A lower bound worked in full for the o-benzyne radical anion (C₆H₄⁻) with C3–H1 at 1.9 Å, (3e, 3o)

The model geometry is planar C2v, with these bond lengths in Å: C1–C2 1.36; C1–C6, C2–C3 1.38; C3–C4, C5–C6 1.40; C4–C5 1.38; C3–H1, C6–H4 1.10; C4–H2, C5–H3 1.09. Angles: C5–C4–C3 120°, H2–C4–C3 120°, H1–C3–C4 119°. From there C3–H1 is set to 1.9 Å, the pieces moving rigidly. H is the Coulomb Hamiltonian of 3 electrons in the 3 natural orbitals of a ²A′ CASSCF/6-31G solution, with 19 inner orbitals (16 a′, 3 a″) kept full.

Orbitals (Cs labels; main atomic weights):
1 (a′): σ(C3–H1); H1 1s 57%, C3 2p 32%
2 (a′): in-plane π*(C1–C2); C1 2p 54%, C2 2p 17%
3 (a′): σ*(C3–H1); H1 1s 42%, C3 2p 37%

With E_pq = Σ_σ a†_pσ a_qσ, and leaving out the constant energy of the nuclei and inner orbitals, H = Σ h_pq E_pq + ½ Σ (pq|rs)(E_pq E_rs − δ_qr E_ps). The integrals below, rounded to whole millihartrees (mEh), define this finite model, whose lower bounds say nothing about the continuum. Those not related to them by permutation symmetry are zero.
h₁₁ = −848, h₂₂ = −464, h₃₃ = −610, h₁₂ = 2, h₁₃ = −10, h₂₃ = −15
(11|11) = 475, (22|22) = 472, (33|33) = 486, (11|22) = 170, (11|33) = 465, (22|33) = 187
(12|12) = 4, (13|13) = 159, (23|23) = 6
(11|12) = 9, (11|13) = 38, (11|23) = 11, (12|13) = 9, (12|22) = −12, (12|23) = −3, (12|33) = 8, (13|22) = −42, (13|23) = 6, (13|33) = 7, (22|23) = −6, (23|33) = 10

Enclose its lowest doublet energy E by a trial state and a certificate short enough to check.

Energy bounds are rounded outwards (lower ones down, upper ones up), and floors on eigenvalues and the certificate's constant are rounded down. Gaps come from the printed energies.

The determinant Φ with occupations |210⟩ has E₀ = 2h₁₁ + h₂₂ + (11|11) + 2(11|22) − (12|12) = −1349. These orthogonal functions have its spin:
E₃₁²Φ/2, with coupling to Φ (13|13) = 159, lies −2h₁₁ + 2h₃₃ − (11|11) + (33|33) − 2(11|22) + 2(22|33) + (12|12) − (23|23) = 519 above it
On Φ and these, H − E₀ has the lower triangle [0; 159, 519]. The coefficients 1, −0.28 give E ≤ −1349 − 48.3504/1.0784 ≤ −1393.83. Full CI, which is numerically exact, gives E ≤ −1394.347, so the correlation energy E₀ − E is 45.347 mEh.

On 3 electrons, H is a sum over pairs of K = (h + h′)/2 + v, where h and h′ act on the pair's two electrons and v is their repulsion. A doublet has on average 1.5 singlet and 1.5 triplet pairs. Each costs at least K's lowest eigenvalue for its spin (the D condition). The normalized pair 11 has 2×(−848)/2 + 475 = −373.0, and 12 has (−848 − 464)/2 + 170 ± 4. Here are K's blocks, as rounded lower triangles, each with a floor on its eigenvalues that was proved by exact elimination.
Singlet 11, 12, 13, 22, 23, 33: [−373.0; 14.1, −482.0; 46.7, 12.5, −105.0; 4.0, −15.6, −4.2, 8.0; 12.7, −50.0, 15.0, −19.1, −344.0; 159.0, 8.5, 2.8, 6.0, 3.5, −124.0] ≥ −502.4
Triplet 12, 13, 23: [−490.0; −5.5, −423.0; 44.0, 3.0, −356.0] ≥ −503.7
So E ≥ −1.5×502.4 − 1.5×503.7 ≥ −1509.2, a gap of 253% of the correlation energy.

Holes give the Q condition. The full shell has the Fock elements F₁₁ = −848 + 475 + 2×170 − 4 + 2×465 − 159 = 734, F₂₂ = −464 + 472 + 2×170 − 4 + 2×187 − 6 = 712, F₃₃ = −610 + 486 + 2×465 − 159 + 2×187 − 6 = 1015, F₁₂ = 9, F₁₃ = −46 and F₂₃ = 2, and the energy tr(h + F) = 539. Its 3 holes have −F for h and the same repulsion, and form 1.5 singlet and 1.5 triplet pairs.
Singlet 11, 12, 13, 22, 23, 33: [−259.0; 6.4, −549.0; 86.3, 19.0, −250.5; 4.0, −23.3, −4.2, −240.0; 12.7, −22.0, 9.5, −9.9, −670.5; 159.0, 8.5, 42.4, 6.0, 12.7, −529.0] ≥ −676.4
Triplet 12, 13, 23: [−557.0; 1.0, −568.5; 16.0, −2.5, −682.5] ≥ −684.6
So E ≥ 539 − 1.5×676.4 − 1.5×684.6 = −1502.5, a gap of 239%.

Subtracting squares first does better. Let γ_pq = ⟨E_pq⟩ and Γ_pq,rs = Σ_στ ⟨a†_pσ a†_qτ a_sτ a_rσ⟩ = Γ_qp,sr = Γ_rs,pq in a real state, so that ⟨H⟩ = Σ h_pq γ_pq + ½ Σ (pr|qs) Γ_pq,rs. ‖B‖² is ⟨B†B⟩ summed over any spin components, P†_pq = a†_p↑a†_q↓ + a†_q↑a†_p↓ (one term if p = q), and σ_pq = a†_p σ a_q with Pauli's matrices.
s₁ = ‖P†₂₂ − 0.04P†₁₂‖² = 1.0032 − 0.0016γ₁₁ − 1.0016γ₂₂ + 0.08γ₁₂ + 0.0016Γ₁₂,₁₂ + 0.0016Γ₁₂,₂₁ + 0.5Γ₂₂,₂₂ − 0.08Γ₁₂,₂₂
s₂ = ‖P†₁₃ + 0.7P†₁₁ + 0.2P†₃₃ + 0.06P†₁₂‖² = 2.5372 − 1.4936γ₁₁ − 0.0036γ₂₂ − 1.04γ₃₃ − 0.084γ₁₂ − 1.8γ₁₃ − 0.12γ₂₃ + 0.245Γ₁₁,₁₁ + 0.0036Γ₁₂,₁₂ + 0.0036Γ₁₂,₂₁ + Γ₁₃,₁₃ + Γ₁₃,₃₁ + 0.02Γ₃₃,₃₃ + 0.084Γ₁₁,₁₂ + 1.4Γ₁₁,₁₃ + 0.14Γ₁₁,₃₃ + 0.12Γ₁₂,₁₃ + 0.12Γ₁₂,₃₁ + 0.024Γ₁₂,₃₃ + 0.4Γ₁₃,₃₃
s₃ = ‖σ₁₃ − 0.28σ₃₁ + 0.04σ₂₂ − 0.04σ₂₁‖² = 0.24γ₁₁ + 0.0048γ₂₂ + 3γ₃₃ − 0.0096γ₁₂ − 0.0032Γ₁₂,₁₂ − 0.0016Γ₁₂,₂₁ − 2.1568Γ₁₃,₁₃ − 1.0784Γ₁₃,₃₁ − 0.0048Γ₂₂,₂₂ + 0.24Γ₁₁,₂₃ + 1.68Γ₁₁,₃₃ − 0.0448Γ₁₂,₁₃ + 0.0096Γ₁₂,₂₂ − 0.1152Γ₁₂,₂₃ − 0.0224Γ₁₂,₃₁ − 0.0576Γ₁₂,₃₂
s₄ = ‖P†₁₁ − 0.76P†₁₃ + 0.28P†₃₃ + 0.01P†₁₂‖² = 2.2338 − 1.5777γ₁₁ − 0.0001γ₂₂ − 0.656γ₃₃ − 0.02γ₁₂ + 1.9456γ₁₃ + 0.0152γ₂₃ + 0.5Γ₁₁,₁₁ + 0.0001Γ₁₂,₁₂ + 0.0001Γ₁₂,₂₁ + 0.5776Γ₁₃,₁₃ + 0.5776Γ₁₃,₃₁ + 0.0392Γ₃₃,₃₃ + 0.02Γ₁₁,₁₂ − 1.52Γ₁₁,₁₃ + 0.28Γ₁₁,₃₃ − 0.0152Γ₁₂,₁₃ − 0.0152Γ₁₂,₃₁ + 0.0056Γ₁₂,₃₃ − 0.4256Γ₁₃,₃₃

In ⟨H⟩ − 249.9s₁ − 156.4s₂ − 54s₃ − 51s₄, these coefficients change:
constant: −1.0032×249.9 − 2.5372×156.4 − 2.2338×51 ≥ −761.45
γ₁₁: −848 + 0.0016×249.9 + 1.4936×156.4 − 0.24×54 + 1.5777×51 ≈ −546.5
γ₂₂: −464 + 1.0016×249.9 + 0.0036×156.4 − 0.0048×54 + 0.0001×51 ≈ −213.39
γ₃₃: −610 + 1.04×156.4 − 3×54 + 0.656×51 ≈ −575.89
γ₁₂: 4 − 0.08×249.9 + 0.084×156.4 + 0.0096×54 + 0.02×51 ≈ −1.32
γ₁₃: −20 + 1.8×156.4 − 1.9456×51 ≈ 162.29
γ₂₃: −30 + 0.12×156.4 − 0.0152×51 ≈ −12.01
Γ₁₁,₁₁: 237.5 − 0.245×156.4 − 0.5×51 ≈ 173.68
Γ₁₂,₁₂: 170 − 0.0016×249.9 − 0.0036×156.4 + 0.0032×54 − 0.0001×51 ≈ 169.2
Γ₁₂,₂₁: 4 − 0.0016×249.9 − 0.0036×156.4 + 0.0016×54 − 0.0001×51 ≈ 3.12
Γ₁₃,₁₃: 465 − 156.4 + 2.1568×54 − 0.5776×51 ≈ 395.61
Γ₁₃,₃₁: 159 − 156.4 + 1.0784×54 − 0.5776×51 ≈ 31.38
Γ₂₂,₂₂: 236 − 0.5×249.9 + 0.0048×54 ≈ 111.31
Γ₃₃,₃₃: 243 − 0.02×156.4 − 0.0392×51 ≈ 237.87
Γ₁₁,₁₂: 18 − 0.084×156.4 − 0.02×51 ≈ 3.84
Γ₁₁,₁₃: 76 − 1.4×156.4 + 1.52×51 = −65.44
Γ₁₁,₂₃: 18 − 0.24×54 = 5.04
Γ₁₁,₃₃: 159 − 0.14×156.4 − 1.68×54 − 0.28×51 ≈ 32.1
Γ₁₂,₁₃: 22 − 0.12×156.4 + 0.0448×54 + 0.0152×51 ≈ 6.43
Γ₁₂,₂₂: −24 + 0.08×249.9 − 0.0096×54 ≈ −4.53
Γ₁₂,₂₃: −6 + 0.1152×54 ≈ 0.22
Γ₁₂,₃₁: 18 − 0.12×156.4 + 0.0224×54 + 0.0152×51 ≈ 1.22
Γ₁₂,₃₂: −84 + 0.0576×54 ≈ −80.89
Γ₁₂,₃₃: 12 − 0.024×156.4 − 0.0056×51 ≈ 7.96
Γ₁₃,₃₃: 14 − 0.4×156.4 + 0.4256×51 ≈ −26.85
Sharing each, unrounded, among its equal moments gives new integrals, and a new K.
Singlet 11, 12, 13, 22, 23, 33: [−199.13; 2.25, −207.62; 11.11, 0.82, −134.21; 4.00, −3.67, −4.24, 9.23; 3.56, 0.24, 13.67, −12.73, −201.64; 32.10, 5.63, 38.39, 6.00, 9.90, −100.14] ≥ −209.18
Triplet 12, 13, 23: [−213.86; −0.40, −196.96; −0.02, 1.67, −213.64] ≥ −213.88
So E ≥ −761.45 − 1.5×209.18 − 1.5×213.88 = −1396.04, a gap of 3.7%, and with the short trial state −1396.04 ≤ E ≤ −1393.83.

What each square buys, with the weights optimized afresh each time:
square | E ≥ with those up to it | E ≥ with all but it
s₁ | −1472.4 | −1488.9
s₂ | −1426.3 | −1470.9
s₃ | −1410.8 | −1413.9
s₄ | −1396.0 | −1410.8

A semidefinite program over all squares of aa, a†a† and a†a (DQG) certifies −1394.457 (a gap of 0.24%, in 0.02 s). Adding T1 and T2′, the sums of two squares of cubic operators whose three-electron terms cancel, gives −1394.348 (exact but for rounding).